Spin conditions in density-matrix bounds: GaSi, (5e, 6o)

The bond length is set to 2.42 Å. H is the Coulomb Hamiltonian of 5 electrons in the 6 natural orbitals of a CASSCF/cc-pVDZ solution, averaged equally over ⁴A₂ and ²B₁, with 20 inner orbitals (11 a₁, 1 a₂, 4 b₁, 4 b₂) kept full. This finite model is defined by its integrals in double precision, and its lower bounds say nothing about the continuum.

Orbitals (C2v labels; main atomic weights):
1 (a₁): nonbonding σ; Ga 4s 63%, Si 3p 16%
2 (b₂): π; Si 3p 68%, Ga 4p 32%
3 (b₁): π; Si 3p 77%, Ga 4p 22%
4 (a₁): σ; Si 3p 52%, Ga 4p 34%
5 (b₂): π*; Ga 4p 67%, Si 3p 32%
6 (b₁): π*; Ga 4p 76%, Si 3p 21%

The determinant Φ with occupations |211100⟩ and unpaired spins up lies at −2212.0879 hartree. E is H's lowest quartet eigenvalue, in millihartree (mEh) from there, and −E will be called the correlation energy. How much does each way of imposing the spin tighten the lower bound, and can the bounds order the quartet and the doublet of this H?

Energy bounds are rounded outwards (lower ones down, upper ones up). The gaps and percentages that follow come from the printed numbers, and are rounded up where marked ≤.

⟨H⟩ is linear in the one- and two-electron density matrices (the moments), so its minimum under conditions that every state obeys is a lower bound, here certified in interval arithmetic. The minimizing moments are called the optimum. With annihilators a, occupations n = a†a and their total N, ⟨B†B⟩ ≥ 0 for any linear combination B of monomials aa (D), a†a† (Q) or a†a (G). For aaa (T1) or a†aa (T2), the three-electron terms cancel in ⟨B†B + BB†⟩ ≥ 0. T2′ is ⟨B†B + CC†⟩ ≥ 0, where C is of type a†aa and B adds single annihilators to it.

Full CI (24 ⁴A₂ functions) gives a state Ψ with the leading weights |211100⟩ 0.921, |101210⟩ 0.017, |110201⟩ 0.012, |011102⟩ 0.0096, |011120⟩ 0.0089, |201110⟩ 0.0087 and occupations 1.913, 0.975, 0.987, 1.020, 0.058, 0.046. Ψ proves E ≤ −31.825 and is numerically exact, so a lower bound's gap to that is its own slack. The lowest doublet (²B₁, led by |221000⟩ 0.659, |201200⟩ 0.218) is at most 0.325 and the lowest sextet (⁶B₁, led by |111110⟩ 1.00) is at most 122.7.

With only ⟨X(N − 5)⟩ = 0, for X = 1 or a†a, every spin is admitted. ⟨X(S_z − 3/2)⟩ = 0 admits every S ≥ 3/2. ⟨S²⟩ = 15/4 on spin-averaged moments admits mixtures, such as 5/8 doublet and 3/8 sextet (5/8×3/4 + 3/8×35/4 = 15/4). Those trial states give 5/8×0.325 + 3/8×122.7 ≈ 46.2, which is above E, so this mixture does no harm. One can also fix ⟨S²⟩ together with any S_z of the quartet. In the top component, S_z = 3/2, which is Ψ's and has 4 ↑ and 1 ↓ electrons, ⟨S₋S₊⟩ = 15/4 − 3/2×5/2 = 0, so ⟨XS₊⟩ = 0 as well.

Lower bounds on E, with gaps over the correlation energy:
imposed | moments | DQG | DQG+T1 | DQG+T1+T2′ | seconds | ⟨S²⟩ at DQG
no spin | 120 | −47.25 (48%) | −41.00 (29%) | −33.026 (3.8%) | 0.04/0.07/0.2 | 3.24
S², averaged | 120 | −44.73 (41%) | −38.59 (21%) | −33.008 (3.7%) | 0.05/0.08/0.3 | 3.75
S_z = 3/2 alone | 276 | −32.228 (1.3%) | −31.826 (≤ 0.0032%) | −31.826 (≤ 0.0032%) | 0.2/0.2/0.9 | 3.75
S², S_z = 1/2 | 276 | −42.90 (35%) | −36.70 (15%) | −32.588 (2.4%) | 0.09/0.2/0.9 | 3.75
S², S_z = 3/2, S₊ | 276 | −32.226 (1.3%) | −31.826 (≤ 0.0032%) | −31.826 (≤ 0.0032%) | 0.1/0.2/0.8 | 3.75

The top component closes 97% of the averaged DQG gap.

Even in the top component, the DQG optimum violates T1, for example on orbitals 1 [nonbonding σ], 2 [π], 4 [σ] and 5, 6 [π*]. Take B₁ = a₆↑a₅↑a₄↓, B₂ = a₆↑a₂↑a₁↓ and B₃ = a₆↑a₅↑a₁↓ (braces are anticommutators).
rounded mean of | Ψ | DQG
{B₁†, B₁} = n₄↓n₅↑n₆↑ + (1−n₄↓)(1−n₅↑)(1−n₆↑) = 1 − n₄↓ − n₅↑ − n₆↑ + n₄↓n₅↑ + n₄↓n₆↑ + n₅↑n₆↑ | 0.9225 | 0.9208
{B₂†, B₂} = n₁↓n₂↑n₆↑ + (1−n₁↓)(1−n₂↑)(1−n₆↑) | 0.0169 | 0.0175
{B₃†, B₃} = n₁↓n₅↑n₆↑ + (1−n₁↓)(1−n₅↑)(1−n₆↑) | 0.0065 | 0.0067
{B₁†, B₂} = [n₆↑ + (1−n₆↑)]a†₄↓a†₅↑a₂↑a₁↓ = a†₄↓a†₅↑a₂↑a₁↓ | −0.1245 | −0.1285
{B₁†, B₃} = [n₅↑n₆↑ − (1−n₅↑)(1−n₆↑)]a†₄↓a₁↓ = −(1 − n₅↑ − n₆↑)a†₄↓a₁↓ | −0.0523 | −0.0503
{B₂†, B₃} = [n₁↓n₆↑ − (1−n₁↓)(1−n₆↑)]a†₂↑a₅↑ = −(1 − n₁↓ − n₆↑)a†₂↑a₅↑ | 0.0067 | 0.0040
For B = B₁ + 5B₂ + 3B₃, the last column gives ⟨B†B + BB†⟩ = 0.9208 + 25×0.0175 + 9×0.0067 − 10×0.1285 − 6×0.0503 + 30×0.0040 = −0.0482, against 0.0457 in Ψ. Alone, this 3×3 block gives E ≥ −32.194, closing 8.0% of the gap.

There too, the DQG optimum violates T2, for example on orbitals 1 [nonbonding σ], 2, 3 [π], 4 [σ] and 5 [π*]. Take B₁ = a†₅↑a₃↑a₁↓, B₂ = a†₂↑a₄↓a₃↑ and B₃ = a†₅↑a₄↓a₃↑.
rounded mean of | Ψ | DQG
{B₁†, B₁} = n₁↓n₃↑(1−n₅↑) + (1−n₁↓)(1−n₃↑)n₅↑ = n₅↑ + n₁↓n₃↑ − n₁↓n₅↑ − n₃↑n₅↑ | 0.9225 | 0.9209
{B₂†, B₂} = (1−n₂↑)n₃↑n₄↓ + n₂↑(1−n₃↑)(1−n₄↓) | 0.0169 | 0.0175
{B₃†, B₃} = n₃↑n₄↓(1−n₅↑) + (1−n₃↑)(1−n₄↓)n₅↑ | 0.0065 | 0.0068
{B₁†, B₂} = [n₃↑ + (1−n₃↑)]a†₁↓a†₂↑a₅↑a₄↓ = a†₁↓a†₂↑a₅↑a₄↓ | −0.1245 | −0.1285
{B₁†, B₃} = −[n₃↑(1−n₅↑) − (1−n₃↑)n₅↑]a†₁↓a₄↓ = −(n₃↑ − n₅↑)a†₁↓a₄↓ | −0.0523 | −0.0503
{B₂†, B₃} = −[n₃↑n₄↓ − (1−n₃↑)(1−n₄↓)]a†₅↑a₂↑ = (1 − n₃↑ − n₄↓)a†₅↑a₂↑ | 0.0067 | 0.0040
For B = B₁ + 5B₂ + 3B₃, the last column gives ⟨B†B + BB†⟩ = 0.9209 + 25×0.0175 + 9×0.0068 − 10×0.1285 − 6×0.0503 + 30×0.0040 = −0.0472, against 0.0457 in Ψ. Alone, this 3×3 block gives E ≥ −32.202, closing 6.0% of the gap.

With averaged moments, the DQG optimum violates T1, for example on orbitals 1 [nonbonding σ] and 4 [σ]. For B = a₄↓a₄↑a₁↑, {B†, B} = n₁↑n₄↑n₄↓ + (1−n₁↑)(1−n₄↑)(1−n₄↓) = 1 − n₁↑ − n₄↑ − n₄↓ + n₁↑n₄↑ + n₁↑n₄↓ + n₄↑n₄↓ has the mean 0.023 in the averaged Ψ, but −0.008 in that optimum.

The doublet is bounded with averaged moments and ⟨S²⟩ = 3/4. With the top component's bounds and the two trial energies, that encloses its height above the quartet.
conditions | doublet ≥ | at least | at most
DQG | −26.3 | −26.3 − (−31.825) = 5.525 | 0.325 − (−32.226) = 32.551
DQG+T1 | −20.1 | −20.1 − (−31.825) = 11.725 | 0.325 − (−31.826) = 32.151
DQG+T1+T2′ | −3.03 | −3.03 − (−31.825) = 28.795 | 0.325 − (−31.826) = 32.151
DQG proves that the quartet is the lower of the two in these orbitals, and the last rung pins the splitting to a width of 3.356, or 10% of the trial energies' difference.